Temple's bound for H₅⁴⁺ as a centred trigonal pyramid

Nucleus 1 (charge 1) is at (0,0,0); nuclei 2–4 (charge 1) are at height z = 0, 2 from the z axis, at azimuths 0°, 120° and 240°; nucleus 5 (charge 1) is at (0,0,2). They are held fixed. An electron in ℝ³, at distances r₁, …, r₅ from them, has H = −½Δ − 1/r₁ − … − 1/r₅ in atomic units. We enclose its ground energy E from a trial function's mean ⟨H⟩ and variance σ².

Bounds are rounded outwards (lower ones down, upper ones up), and gaps come from the printed numbers. Each basis's ⟨H⟩ and Eckart's numerator are rounded up, and ρ and Eckart's denominator down.

The point group C₃v makes the sites within {2–4} equivalent. The distances, which the sums use unrounded, are
site | to 1 | to 2 | to 3 | to 4 | to 5 | others' charge/distance, summed | ⟨H⟩ in its 1s orbital
1 | 0 | 2 | 2 | 2 | 2 | 2.00 | −2.39
2 | 2 | 0 | 3.46 | 3.46 | 2.83 | 1.43 | −1.90
5 | 2 | 2.83 | 2.83 | 2.83 | 0 | 1.56 | −2.02

The ground state has no node, so the group leaves it unchanged, and all trial functions below are invariant too. If ρ is at most the next level of that symmetry, then ⟨(H−E)(H−ρ)⟩ ≥ 0, so E ≥ ⟨H⟩ − σ²/(ρ − ⟨H⟩) once ⟨H⟩ < ρ. Birman–Schwinger with N Sturmian shells on each of the 5 sites and a bounded tail certifies these floors under the first three such levels:
N | lowest | second | third | time
2 | −2.96 | −2.72 | −2.62 | 40 ms
4 | −2.55 | −1.92 | −1.65 | 30 ms
6 | −2.53 | −1.86 | −1.53 | 60 ms
8 | −2.52 | −1.85 | −1.51 | 0.2 s
12 | −2.52 | −1.85 | −1.50 | 1.2 s
16 | −2.512 | −1.840 | −1.495 | 7.7 s
So take ρ = −1.84.

As a first trial function u, add up
e^(−0.12r₁²) + 10e^(−0.6r₁²) + 5e^(−4r₁²);
2e^(−0.6rᵢ²) + 2e^(−4rᵢ²) for i = 2–4;
3e^(−0.6r₅²) + 2e^(−4r₅²).
With T = −½Δ and V = T − H, normalized u has ⟨T⟩ = 0.617, ⟨V⟩ = 3.100, ‖Tu‖² = 1.257, 2⟨Tu,Vu⟩ = 5.633 and ⟨V²⟩ = 10.899. So ⟨H⟩ is in [−2.483, −2.482] and σ² = ‖Hu‖² − ⟨H⟩² ≈ 1.257 − 5.633 + 10.899 − 6.164, from unrounded integrals, is at most 0.360, which gives E ≥ −2.483 − 0.360/0.642 ≥ −3.05.

Now give each site Gaussians with exponents 0.03×2.5ʲ, j = 0–31 for s, 1–10 for p, 1–6 for d and 2–4 for f, and keep their combinations of that symmetry; the interval integrals take 13 s. Temple uses the Ritz vector, and Lehmann's bound is Temple's maximized over the basis, which grows in j or in angular momentum, whichever gives the smaller σ². The split is the percentage of σ² within 0.1 of a site, from 0.1 to 1, and beyond 1 (uncertified).
basis | size | ⟨H⟩ | σ² ≤ | split | Temple | Lehmann | its gap/(−E)
s, j≤3 | 12 | −2.442 | 0.497 | 35/53/12 | −3.27 | −3.18 | 29%
s, j≤6 | 21 | −2.493 | 0.297 | 77/17/6 | −2.95 | −2.88 | 15%
s, j≤10 | 33 | −2.494 | 0.0853 | 60/20/20 | −2.63 | −2.61 | 4.6%
s, j≤15 | 48 | −2.4949 | 0.0391 | 14/42/44 | −2.555 | −2.541 | 1.8%
sp, j≤15 | 88 | −2.51035 | 0.00658 | 80/14/6 | −2.5202 | −2.5196 | 0.37%
sp, j≤20 | 103 | −2.51035 | 0.00188 | 31/47/22 | −2.5132 | −2.5129 | 0.10%
spd, j≤20 | 133 | −2.51049 | 0.000757 | 72/18/10 | −2.5117 | −2.5116 | 0.044%
spd, j≤25 | 148 | −2.510490 | 0.000304 | 30/46/24 | −2.51095 | −2.51082 | 0.013%
spdf, j≤25 | 172 | −2.510504 | 9.08×10⁻⁵ | 65/19/16 | −2.51064 | −2.51062 | 0.0046%
spdf, j≤31 | 190 | −2.5105047 | 4.02×10⁻⁵ | 22/43/35 | −2.510565 | −2.510547 | 0.0017%
In the last row Temple's bound is 4.02×10⁻⁵/0.671 ≈ 6.0×10⁻⁵ under ⟨H⟩, and beats the Sturmian floor −2.512.

Raising the top exponent from 27940 to 2.7×10⁶ divides σ² by 3.5 and lifts Temple's bound by 0.0070, while the unrounded ⟨H⟩ moves by 8×10⁻⁹. A missing cusp costs variance in proportion to (charge × ψ)² at the site. The best ψ has |ψ| = 0.58 at {1}, |ψ| = 0.17 at {2–4} and |ψ| = 0.24 at {5}, which, counting every site, predicts shares of 70%, 18% and 12%; within 0.1 of the sites, the row sp, j≤15 has 70%, 18% and 12%.

Leaving out some of the 190 functions moves the two unrounded bounds as follows:
left out | ⟨H⟩ rises by | Lehmann falls by
j>10 | 6.5×10⁻⁶ | 0.069
exponents up to 0.075 | 3.8×10⁻⁷ | 2.7×10⁻⁶
p | 0.0010 | 0.0063
d | 4.3×10⁻⁵ | 0.00056
f | 1.4×10⁻⁵ | 0.00020
those on {1} | 0.033 | 0.055
those on {2–4} | 0.0081 | 0.013
those on {5} | 0.0054 | 0.0025

The second level's floor from N = 2, −2.72, is under E itself and can't serve as ρ. With ρ = −1.92 from N = 4, Temple's last gap would be 6.8×10⁻⁵ in place of 6.0×10⁻⁵. Lehmann's method with two levels under ρ = −1.5 gives E ≥ −2.510533. Its floor for the second level of this symmetry, with the second Ritz value, puts that level in [−1.838307, −1.838230], which is [0.67219, 0.67231] above E. By Eckart's inequality, at most (⟨H⟩ − E)/(ρ − E) ≤ 2.9×10⁻⁵/0.670 ≤ 4.4×10⁻⁵ of the last Ritz vector's squared norm lies outside the true state. Altogether −2.510533 ≤ E ≤ −2.5105047.